Counting the levels of a harmonic trap with a Gaussian dimple

In the continuum in three dimensions, H = −½∇² + V(r) (ħ = 1, unit mass), with V(r) = r²/2 − 5e^(−8r²). For E = 10, 7 and 5, limit the number N(ℓ) of levels below E with angular momentum ℓ, and the total Σ(2ℓ + 1)N(ℓ).

Limits and their constants are rounded outwards to the digits shown (lower ones down, upper ones up), before being turned into whole counts; bounds on q may have an extra margin. The tables' limits and the percentages come from the printed numbers.

In t = ln r, N(ℓ) counts the levels of −d²/dt² − q below −λ², where λ = ℓ + ½ and q = r²(E − V)/0.5. At E = 10, q = 20r² − r⁴ + 10r²e^(−8r²), which peaks at r ≈ 3.2 and vanishes at 4.47. As q ≤ 100.01 ≤ 10.5², only ℓ ≤ 9 can count (Hardy). Each nodal interval needs its own share of ∫q₊^p dt, where q₊ = max(q, 0) (Bargmann for p = 1, otherwise Glaser–Martin–Grosse–Thirring):
∫q₊ dt ≈ 100.63, times 1/2, gives N ≤ 50.32/λ
∫q₊² dt ≈ 6669.9, times 3/16, gives N ≤ 1251/λ³
∫q₊⁴ dt ≈ 4.5715×10⁷, times 945/8192, gives N ≤ 5274000/λ⁷
∫√q₊ dt ≈ 16.033, times 2/π, gives N ≤ 10.21, as V is monotonic (Calogero–Cohn)
Solvable wells in t, with y ∝ r^b, give both limits. Morse's c + A(2y − y²) has ⌈(√A − √(λ² − c))/|b| − ½⌉ levels. A negative count means none. Interval arithmetic proves:
(a) Aimed at ℓ = 6, y = (r/3.2)² allows q ≥ −11.24 + 110(2y − y²), so N ≥ ⌈4.744 − √(λ² + 11.24)/2⌉.
(b) Aimed at ℓ = 0, y = (r/3)² allows q ≥ 90(2y − y²), so N ≥ ⌈4.243 − λ/2⌉.
(c) Aimed at ℓ = 6, y = (r/3.2)² allows q ≤ 1.19 + 100(2y − y²), so N ≤ ⌈4.500 − √(λ² − 1.19)/2⌉ for λ² > 1.19.
(d) Aimed at ℓ = 0, y = (r/3.4)² allows q ≤ 0.23 + 130(2y − y²), so N ≤ ⌈5.201 − √(λ² − 0.23)/2⌉.
The table has the three integral limits that depend on λ, which are to be rounded down, and the lettered ones, which are to be rounded up. Then come the range that all the limits prove, Calogero and Cohn's included, and the true N from a validated node count.
ℓ | p=1 | p=2 | p=4 | (a) | (b) | (c) | (d) | proved | N
0 | 100.7 | 10100 | 676000000 | 3.04 | 3.99 | none | 5.14 | 4–6 | 5
1 | 33.6 | 371 | 309000 | 2.90 | 3.49 | 3.99 | 4.50 | 4 | 4
2 | 20.2 | 80.1 | 8650 | 2.65 | 2.99 | 3.38 | 3.98 | 3–4 | 4
3 | 14.4 | 29.2 | 820 | 2.32 | 2.49 | 2.84 | 3.47 | 3 | 3
4 | 11.2 | 13.8 | 142 | 1.93 | 1.99 | 2.32 | 2.97 | 2–3 | 3
5 | 9.15 | 7.52 | 34.7 | 1.52 | 1.49 | 1.81 | 2.47 | 2 | 2
6 | 7.75 | 4.56 | 10.8 | 1.08 | 0.99 | 1.30 | 1.96 | 2 | 2
7 | 6.71 | 2.97 | 3.96 | 0.63 | 0.49 | 0.79 | 1.46 | 1 | 1
8 | 5.92 | 2.04 | 1.65 | 0.17 | −0.01 | 0.29 | 0.96 | 1 | 1
9 | 5.30 | 1.46 | 0.76 | −0.30 | −0.51 | −0.21 | 0.46 | 0 | 0
The total, 165, is bracketed by 4 + 12 + 15 + 21 + 18 + 22 + 26 + 15 + 17 = 150 and 6 + 12 + 20 + 21 + 27 + 22 + 26 + 15 + 17 = 166. For ℓ ≤ 9, Bargmann alone allows 956, and all the integrals 426. Numerically, as λ rises from ½, N drops at λ ≈ 1.13, 3.01, 5.00, 7.00 and 9.00. These have Σλ ≈ 25.14 and Σλ³ ≈ 1226, which are 50% and 98% of their Lieb–Thirring limits, 50.32 and 1251.

At E = 7, q = 14r² − r⁴ + 10r²e^(−8r²), which peaks at r ≈ 2.6 and vanishes at 3.74. As q ≤ 49.01 ≤ 7.5², only ℓ ≤ 6 can count. The integrals are about 49.625, 1603.0, 2635400 and 11.373, so N ≤ 24.82/λ, 300.6/λ³, 304100/λ⁷ and 7.25.
(a) Aimed at ℓ = 0, y = (r/2.6)² allows q ≥ 47(2y − y²), so N ≥ ⌈2.927 − λ/2⌉.
(b) Aimed at ℓ = 4, y = (r/2.8)² allows q ≤ 1.44 + 51(2y − y²), so N ≤ ⌈3.071 − √(λ² − 1.44)/2⌉ for λ² > 1.44.
(c) Aimed at ℓ = 0, y = (r/2.9)² allows q ≤ 0.22 + 70(2y − y²), so N ≤ ⌈3.684 − √(λ² − 0.22)/2⌉.
ℓ | p=1 | p=2 | p=4 | (a) | (b) | (c) | proved | N
0 | 49.7 | 2410 | 39000000 | 2.67 | none | 3.60 | 3–4 | 3
1 | 16.6 | 89.1 | 17800 | 2.17 | 2.63 | 2.98 | 3 | 3
2 | 9.93 | 19.3 | 499 | 1.67 | 1.98 | 2.46 | 2 | 2
3 | 7.10 | 7.02 | 47.3 | 1.17 | 1.43 | 1.95 | 2 | 2
4 | 5.52 | 3.30 | 8.14 | 0.67 | 0.91 | 1.45 | 1 | 1
5 | 4.52 | 1.81 | 1.998 | 0.17 | 0.39 | 0.95 | 1 | 1
6 | 3.82 | 1.10 | 0.63 | −0.33 | −0.12 | 0.45 | 0 | 0
The total, 56, is bracketed by 3 + 9 + 10 + 14 + 9 + 11 = 56 and 4 + 9 + 10 + 14 + 9 + 11 = 57.

At E = 5, q = 10r² − r⁴ + 10r²e^(−8r²), which peaks at r ≈ 2.2 and vanishes at 3.16. As q ≤ 25.01 ≤ 5.5², only ℓ ≤ 4 can count. The integrals are about 25.625, 418.39, 178600 and 8.2868, so N ≤ 12.82/λ, 78.45/λ³, 20610/λ⁷ and 5.28.
(a) Aimed at ℓ = 0, y = (r/2.2)² allows q ≥ 24(2y − y²), so N ≥ ⌈1.949 − λ/2⌉.
(b) Aimed at ℓ = 3, y = (r/2.3)² allows q ≤ 0.71 + 25(2y − y²), so N ≤ ⌈2.000 − √(λ² − 0.71)/2⌉ for λ² > 0.71.
(c) Aimed at ℓ = 0, y = (r/2.2)^(3/2) allows q ≤ 0.04 + 25(2y − y²), so N ≤ ⌈17/6 − 2√(λ² − 0.04)/3⌉.
ℓ | p=1 | p=2 | p=4 | (a) | (b) | (c) | proved | N
0 | 25.7 | 628 | 2640000 | 1.69 | none | 2.53 | 2–3 | 2
1 | 8.55 | 23.3 | 1210 | 1.19 | 1.38 | 1.85 | 2 | 2
2 | 5.13 | 5.03 | 33.8 | 0.69 | 0.83 | 1.18 | 1 | 1
3 | 3.67 | 1.83 | 3.21 | 0.19 | 0.31 | 0.51 | 1 | 1
4 | 2.85 | 0.87 | 0.56 | −0.31 | −0.21 | −0.16 | 0 | 0
The total, 20, is bracketed by 2 + 6 + 5 + 7 = 20 and 3 + 6 + 5 + 7 = 21.